Hydrogen in a spherical cavity with a harmonic potential and a Robin wall: Temple and Lehmann bounds

In atomic units, H = −½∇² − 1/r + 8r² acts in the 3D continuum region r < 0.5, with ∂ψ/∂r = −ψ at r = 0.5. Enclose E, the lowest level with ℓ = 0. Levels are counted within that sector.

Bounds, including intermediate ones, are rounded outwards (lower ones down, upper ones up). Gaps come from the printed numbers.

If E < ρ ≤ E₂, the second level, then (H − E)(H − ρ) ≥ 0. That gives Temple's E ≥ ⟨H⟩ − variance/(ρ − ⟨H⟩) whenever ⟨H⟩ < ρ. A polynomial with one node whose local energy Hψ/ψ is proved to exceed 37.3 shows that E₂ does too. Rounding down, take ρ = 37.

Put r = ½x and write the radial function as f(x). On 0 < x < 1,
  Hf = [−2x f″ − 4f′ − (2 − 2x³)f]/x.
The measure is x² dx, and f needs f′(1) = −½f(1). The first three basis functions are
  f₁ = 3 − x,  Hf₁ = −2/x + 2 + 6x² − 2x³
  f₂ = 5x − 3x²,  Hf₂ = −20/x + 26 + 6x + 10x³ − 6x⁴
  f₃ = 7x² − 5x³,  Hf₃ = −84 + 106x + 10x² + 14x⁴ − 10x⁵
i, j | ⟨fᵢ, fⱼ⟩ | ⟨fᵢ, Hfⱼ⟩ | ⟨Hfᵢ, Hfⱼ⟩
1, 1 | 17/10 | 221/210 | 941/315
1, 2 | 29/20 | 73/60 | 10867/630
2, 2 | 9/7 | 337/105 | 426733/3465
1, 3 | 131/105 | 56/45 | 7839/385
2, 3 | 191/168 | 5009/1260 | 20593/165
3, 3 | 37/36 | 76739/13860 | 9078899/45045

Alone, f₁ has ⟨H⟩ = 13/21 ≈ 0.6190 and variance 1.374. Subtracting 1.374/36.38 ≈ 0.0378 gives E ≥ 0.5812.
The 2×2 secular equation 4893ε² − 192918ε + 111565 = 0 has roots 0.58705 and 38.841 (rounded up), so E ≤ 0.58705. Lehmann's vector, which maximizes the Temple bound, is near
  f = 9f₁ − f₂ = 27 − 14x + 3x²,
  Hf = 2/x − 8 − 6x + 54x² − 28x³ + 6x⁴,
with ⟨H⟩ = 6988/11853 ≈ 0.589555 and variance 0.13646. Subtracting 0.13646/36.410 ≈ 0.003748 gives E ≥ 0.58580.
The 3×3 secular equation ε³ − 166.030ε² + 4908.94ε − 2821.93 ≈ 0 has roots 0.58645, 37.656 and 127.79 (rounded up), so E ≤ 0.58645. Lehmann's vector is near
  f = 72f₁ − 7f₂ − 3f₃ = 216 − 107x + 15x³,
  Hf = −4/x + 214 − 360x + 402x² − 214x³ + 30x⁵,
with ⟨H⟩ ≈ 0.5864790 and variance 0.001304. Subtracting 0.001304/36.41 ≈ 0.0000358 gives E ≥ 0.5864432.

The gap is given relative to Δ = E₂ − E ≈ 36.8:
functions | Ritz upper | Temple with Ritz's vector | Lehmann lower | gap/Δ | seconds
1 | 0.620 | 0.581 | 0.581 | 0.0011 | 0.005
2 | 0.5871 | 0.5842 | 0.5859 | 3.3e-5 | 0.003
3 | 0.5864463 | 0.5864371 | 0.5864435 | 7.6e-8 | 0.003

The sector's lowest level of H + g/r is concave in g, with slope ⟨1/r⟩. Local-energy bounds put it above 0.9191 at g = 0.1, above 0.2520 at g = −0.1 and below 0.5865 at g = 0. The two chords give 3.326 ≤ ⟨1/r⟩ ≤ 3.345.